Lehmann's bounds on three ¹Σg⁺ levels of LiH₆⁷⁺ (line, R = 1.5 bohr)

Two electrons move in the continuum around fixed nuclei: H(1), H(2), H(3), Li, H(4), H(5) and H(6) lie on a line in that order, with spacing R, where R = 1.5. In atomic units Ĥ = h₁ + h₂ + 1/r₁₂, with h = −∇²/2 − 1/r_H(1) − 1/r_H(2) − 1/r_H(3) − 3/r_Li − 1/r_H(4) − 1/r_H(5) − 1/r_H(6). Energies omit the nuclear repulsion, 4·1/1.5 + 2·3/1.5 + 3·1/3 + 2·3/3 + 2·1/4.5 + 2·3/4.5 + 3·1/6 + 2·1/7.5 + 1/9 ≈ 12.322. The point group is D∞h, of whose rotations about the z axis only multiples of 45° are used to sort the states. In the sector ¹Σg⁺ (totally symmetric), the levels are E₀ ≤ E₁ ≤ …, with each multiplet counted once. Enclose the lowest few together.

Energy bounds are rounded outwards (lower ones and ρ down, upper ones up), and certified gaps are rounded up. Heights above E₀ and their percentages come from the printed bounds.

The states of h below −1.98 are counted by the eigenvalues above 1 of its Birman–Schwinger kernel. Expanding that in 2695 Sturmians, with a bound on the rest, shows that eigenvalue number 18 is at most 0.984, so there are only 17: 5×σg + 4×σu + 2×πu + πg + δg. Gaussian orbitals |i⟩ approximate those, and 3×σg + πu + πg + 2×σu more, marked °, allow for correlation. Bounds on their residuals prove h ≥ Σ eᵢ|i⟩⟨i| − 1.98(1 − P), where P projects on all 26. These are the main ones used below, with their radius about the centre of charge, their mean inverse distance from each kind of centre (which shows where they sit) and their e:

orbital | √⟨r²⟩ | ⟨1/r_H(1)⟩ | ⟨1/r_H(2)⟩ | ⟨1/r_H(3)⟩ | ⟨1/r_Li⟩ | e
1σg | 0.580 | 0.22 | 0.33 | 0.67 | 3.00 | −6.952
2σg | 2.03 | 0.26 | 0.48 | 0.82 | 0.75 | −3.742
3σg | 3.0 | 0.39 | 0.61 | 0.44 | 0.56 | −2.982
4σg | 2.7 | 0.32 | 0.36 | 0.55 | 0.53 | −2.570
5σg | 3.9 | 0.48 | 0.37 | 0.39 | 0.42 | −2.098
6σg° | 3.1 | 0.32 | 0.85 | 0.50 | 0.55 | −1.748
7σg° | 2.4 | 0.26 | 0.53 | 0.91 | 0.71 | −1.226

Without repulsion a configuration has its bare energy, the sum of its e. A state with an electron outside P is only known to lie above −6.952 − 1.98 = −8.932, a ceiling on every bound from these orbitals. Bazley's projection restores part of the repulsion: by Cauchy–Schwarz, 1/r₁₂ is at least the operator that is (Q r₁₂ Q)⁻¹ on a set Q of configurations and 0 elsewhere, so that replacement lowers every level.

Alone in Q, a configuration is lifted by 1/⟨r₁₂⟩, which is less than its true ⟨1/r₁₂⟩, while the others stay at their bare energies. The lowest few are:

sector | configuration | bare | ⟨r₁₂⟩ | bare + 1/⟨r₁₂⟩ | ⟨1/r₁₂⟩
¹Σg⁺ | (1σg)² | −6.952 − 6.952 = −13.904 | 0.7318 | −12.54 | 1.87
¹Σg⁺ | 1σg 2σg | −6.952 − 3.742 = −10.694 | 1.950 | −10.18 | 0.705
¹Σg⁺ | 1σg 3σg | −6.952 − 2.982 = −9.934 | 2.859 | −9.58 | 0.522
¹Σg⁺ | 1σg 4σg | −6.952 − 2.570 = −9.522 | 2.510 | −9.12 | 0.523
¹Σg⁺ | 1σg 5σg | −6.952 − 2.098 = −9.050 | 3.637 | −8.78 | 0.399
¹Σg⁺ | 1σg 6σg° | −6.952 − 1.748 = −8.700 | 2.914 | −8.36 | 0.496
¹Σg⁺ | 1σg 7σg° | −6.952 − 1.226 = −8.178 | 2.248 | −7.73 | 0.622

That projection supplies a ρ ≤ Eₙ. Take the lowest n Ritz functions ψ of K correlated Gaussians, with upper bounds λ and residuals r = (Ĥ − λ)ψ. If their matrix of (Ĥ − x)(Ĥ − ρ) has k negative eigenvalues, then at least k levels lie between x and ρ, so Eₙ₋ₖ > x. That is Lehmann's bound. Even with half its kinetic energy, h is certified to stay above −15.1. So with T the electrons' kinetic energy and any s > 0, Ĥ + c ≥ (T + s)/2 for c = 30.2 + s/2. Dividing the product by Ĥ + c gives a weighted bound, in which (ρ + c)μ takes the place of ‖r‖² when x is near λ, for a certified μ ≥ 2⟨r|(T + s)⁻¹|r⟩. For comparison, "one by one" estimates the gap from applying that to single functions from the top down, each taking as its ρ the better of the result for the level above and Bazley's bound on it.

¹Σg⁺ has 8·9/2 (σg⊗σg) + 6·7/2 (σu⊗σu) + 3·4/2 (πu⊗πu) + 2·3/2 (πg⊗πg) + 1·2/2 (δg⊗δg) = 67 configurations. With Q made from the lowest orbitals:

orbitals | size of Q | E₀ ≥ | E₁ ≥ | E₂ ≥ | E₃ ≥
1 | 1 | −12.538 | −10.694 | −9.934 | −9.522
2 | 2 | −12.536 | −10.694 | −9.934 | −9.522
3 | 4 | −12.506 | −10.152 | −9.934 | −9.522
5 | 5 | −12.501 | −10.151 | −9.934 | −9.522
7 | 10 | −12.479 | −10.135 | −9.522 | −9.520
11 | 18 | −12.472 | −10.133 | −9.520 | −9.071
17 | 30 | −12.461 | −10.124 | −9.499 | −9.070
22 | 41 | −12.427 | −10.122 | −9.497 | −9.053
26 | 67 | −12.343 | −10.098 | −9.461 | −9.035

Take n = 3, ρ = −9.035, s = 10 and c = 35.2. In brackets is each Ritz value's gap to its weighted lower bound, with both rounded outwards:

K | λ₀ | λ₁ | λ₂ | seconds
12 | −12.137 (5.072) | −9.998 (2.881) | −9.314 (3.294) | 0.3
24 | −12.176 (0.500) | −10.052 (2.284) | −9.395 (1.339) | 0.8
48 | −12.183 (0.034) | −10.066 (0.190) | −9.424 (0.543) | 2.8
96 | −12.1850 (0.0047) | −10.069 (0.025) | −9.428 (0.078) | 9.9
192 | −12.18528 (0.00047) | −10.0703 (0.0022) | −9.4290 (0.0080) | 41
384 | −12.185302 (0.000057) | −10.07038 (0.00029) | −9.4291 (0.0012) | 170

At K = 384, the certified gaps compare with the estimates from the matrix's diagonal alone:

level | ‖r‖²/(ρ − λ) | unweighted gap | μ(ρ + c)/(ρ − λ) | weighted gap | one by one
E₀ | 0.532/3.150302 ≈ 0.17 | 0.18 | 6.75×10⁻⁶·26.165/3.150302 ≈ 5.6×10⁻⁵ | 0.000057 | 8.0×10⁻⁵
E₁ | 0.423/1.03538 ≈ 0.41 | 0.57 | 1.13×10⁻⁵·26.165/1.03538 ≈ 0.00029 | 0.00029 | 0.00045
E₂ | 0.475/0.3941 ≈ 1.2 | 1.1 | 1.78×10⁻⁵·26.165/0.3941 ≈ 0.0012 | 0.0012 | 0.0012

level | leading configurations (uncertified) | best enclosure | height above E₀
E₀ | (1σg)² 96% | [−12.185359, −12.185302] | —
E₁ | 1σg 2σg 86%, 1σg 3σg 11% | [−10.07067, −10.07038] | [2.114632, 2.114979] (±0.0082%)
E₂ | 1σg 3σg 75%, 1σg 2σg 8% | [−9.4303, −9.4291] | [2.755002, 2.756259] (±0.023%)